Lowest level of a quantum-well structure with 450 meV barriers

In this cross-section the outer rectangles reach to infinity. The inner columns are 8, 3 and 4 nm wide, and the inner rows, from the top, 3, 4 and 3 nm high.

  1    2    3    4    5
 [6]  [7]  [8]  [9]  10
 11  [12] [13] [14] [15]
 16   17  [18]  19   20
 21   22   23   24   25

Brackets mark the well material, with V = 0 and effective mass m = 0.025. Elsewhere V = 450 meV and m = 0.067. Bound the lowest level E of −∇·c∇ + V in the plane, where c = (38.1/m) meV·nm², and its binding energy below the continuum of the quantum wells. Where is the coarse lower bound's slack?

Bounds, including those on the binding energy, are rounded outwards (lower ones down, upper ones up). Gaps and binding energies come from the printed bounds.

In meV and nm, c = 1524 in the well and 568.7 outside. Motion along any one column or row costs at least that line's one-dimensional lowest level ε.

line | well widths | ε ≥
column 1, 6, 11, 16, 21 | 3 nm | 216.4
column 2, 7, 12, 17, 22 | 7 nm | 94.2
column 3, 8, 13, 18, 23 | 10 nm | 60.6
column 4, 9, 14, 19, 24 | 7 nm | 94.2
column 5, 10, 15, 20, 25 | 4 nm | 169.2
row 1, 2, 3, 4, 5 | no well | 450
row 6, 7, 8, 9, 10 | unbounded | 0
row 11, 12, 13, 14, 15 | unbounded | 0
row 16, 17, 18, 19, 20 | 3 nm | 216.4
row 21, 22, 23, 24, 25 | no well | 450

The outermost lines put the continuum's edge between 169.272 and 169.273. With ε as the potential along the other axis, and the smaller c throughout, the adiabatic bound is E ≥ 97.8 by columns and 58.1 by rows. Hard walls around a 15×7 nm rectangle give E ≤ 1524×274π²/11025 ≤ 373.9, too high to show binding.

Hersch's method gives each shared border its own number p, and adds p∫ψ² over that border to the energy on one side and −p∫ψ² on the other, which changes nothing in total. Each rectangle then separates into intervals with these Robin coefficients at their ends (c∂ψ/∂n + pψ = 0), and E is at least the lowest rectangle's level. The table gives each interval's two coefficients and its ground state, with rounded constants and coordinates measured within the rectangle, and adds up the exact levels, each rounded down.

rectangle | x ends: ground state | y ends: ground state | level ≥
1 | (open, −105): exp(0.185x) | (−425, open): exp(−0.747y) | 450 − 19.4 − 317.7 = 112.9
2 | (105, −5): sin(0.117x + 0.56) | (−440, open): exp(−0.774y) | 450 + 7.7 − 340.5 = 117.2
3 | (5, 20): cos(0.120x − 0.073) | (−440, open): exp(−0.774y) | 450 + 8.1 − 340.5 = 117.6
4 | (−20, 335): sin(0.256(4−x) + 0.41) | (−460, open): exp(−0.809y) | 450 + 37.2 − 372.2 = 115.0
5 | (−335, open): exp(−0.589x) | (−280, open): exp(−0.492y) | 450 − 197.4 − 137.9 = 114.7
6 | (open, −330): exp(0.217x) | (210, 425): cos(0.350y − 0.38) | −71.5 + 186.2 = 114.7
7 | (330, −5): sin(0.127x + 0.53) | (−55, 440): cos(0.242y + 0.15) | 24.5 + 89.1 = 113.6
8 | (5, 85): cos(0.137x − 0.024) | (−65, 440): cos(0.236y + 0.18) | 28.5 + 84.6 = 113.1
9 | (−85, 305): cos(0.144x + 0.37) | (−80, 460): cos(0.231y + 0.22) | 31.7 + 81.5 = 113.2
10 | (−305, open): exp(−0.536x) | (−310, 280): cosh(0.547(3−y) + 1.5) | 450 − 163.6 − 170.4 = 116.0
11 | (open, −385): exp(0.677x) | (365, −210): sinh(0.357y + 0.63) | 450 − 260.7 − 72.7 = 116.6
12 | (385, −30): sin(0.120x + 0.45) | (410, 55): cos(0.245y − 0.83) | 22.1 + 91.2 = 113.3
13 | (30, 95): cos(0.162x − 0.12) | (270, 65): cos(0.219y − 0.68) | 40.1 + 72.7 = 112.8
14 | (−95, 260): cos(0.120x + 0.48) | (360, 80): cos(0.245y − 0.77) | 21.8 + 91.2 = 113.0
15 | (−260, open): exp(−0.171x) | (430, 310): cos(0.321y − 0.72) | −44.4 + 157.3 = 112.9
16 | (open, −240): exp(0.422x) | (435, −365): sinh(0.639y + 1.2) | 450 − 101.3 − 232.5 = 116.2
17 | (240, −150): sinh(0.262x + 0.73) | (305, −410): cosh(0.724y + 0.95) | 450 − 39.1 − 298.0 = 112.9
18 | (150, 235): cos(0.280x − 0.34) | (530, −270): sinh(0.0637y + 0.19) | 119.6 − 6.2 = 113.4
19 | (−235, 50): cosh(0.431(4−x) + 0.21) | (280, −360): cosh(0.637y + 1.0) | 450 − 105.7 − 230.5 = 113.8
20 | (−50, open): exp(−0.0879x) | (430, −430): exp(0.756y) | 450 − 4.4 − 325.2 = 120.4
21 | (open, −40): exp(0.0703x) | (open, −435): exp(0.765y) | 450 − 2.9 − 332.8 = 114.3
22 | (40, −310): cosh(0.545x + 0.13) | (open, −305): exp(0.536y) | 450 − 169.1 − 163.6 = 117.3
23 | (310, 330): cos(0.538x − 0.79) | (open, −530): exp(0.932y) | 450 + 164.7 − 494.0 = 120.7
24 | (−330, 70): cosh(0.587(4−x) + 0.21) | (open, −280): exp(0.492y) | 450 − 196.2 − 137.9 = 115.9
25 | (−70, open): exp(−0.123x) | (open, −430): exp(0.756y) | 450 − 8.7 − 325.2 = 116.1

Hence E ≥ 112.8, set by rectangle 13. Subdividing tightens this. Each row below uses the optimal p on its grid for the lower bound, and Rayleigh–Ritz with piecewise biquadratic functions for the upper one. Those end in exponential tails.

parts per inner side | per open side | numbers p | lower | upper | gap/binding | time
1 | 1 | 40 | 113.5 | 120.4 | 13% | 10 ms
2 | 2 | 180 | 115.4 | 116.8 | 2.6% | 30 ms
4 | 4 | 760 | 116.04 | 116.40 | 0.68% | 80 ms
8 | 8 | 3120 | 116.246 | 116.340 | 0.18% | 0.5 s
16 | 17 | 13284 | 116.306 | 116.333 | 0.051% | 1.8 s

It binds by 52.939 to 52.967 meV (the table divides by the first), where the adiabatic bound allows 71.5 and the certificate 56.5.

With undivided rectangles, the best p makes all 25 levels equal, and their Lagrange multipliers act as probabilities. On the best trial state the 25 inequalities have a total slack of 116.333 − 113.5 ≈ 2.8. The shares, uncertified, are:

rectangle | multiplier | trial probability | slack
12 | 23.5% | 23.9% | 3.5%
7 | 15.7% | 16.2% | 0.9%
13 | 13.5% | 13.7% | 1.9%
14 | 11.6% | 11.5% | 1.1%
8 | 8.2% | 8.5% | 0.2%
9 | 7.0% | 6.9% | 2.7%
15 | 4.9% | 4.3% | 3.8%
18 | 3.9% | 3.2% | 8.5%
17 | 2.2% | 2.4% | 24.6%
2 | 1.9% | 2.0% | 0.1%
19 | 1.4% | 1.4% | 14.0%
6 | 1.6% | 1.3% | 3.3%
3 | 1.0% | 1.0% | 0.1%
10 | 0.9% | 1.0% | 18.2%
4 | 0.8% | 0.8% | 0.6%
11 | 0.6% | 0.7% | 12.3%
20 | 0.5% | 0.5% | 0.8%
23 | 0.3% | 0.2% | 0.6%
5 | <0.1% | 0.1% | 0.6%
22 | 0.1% | 0.1% | 0.9%
24 | 0.1% | 0.1% | 0.7%
16 | <0.1% | <0.1% | 0.5%
the other three together | 0.3% | 0.2% | 0.1%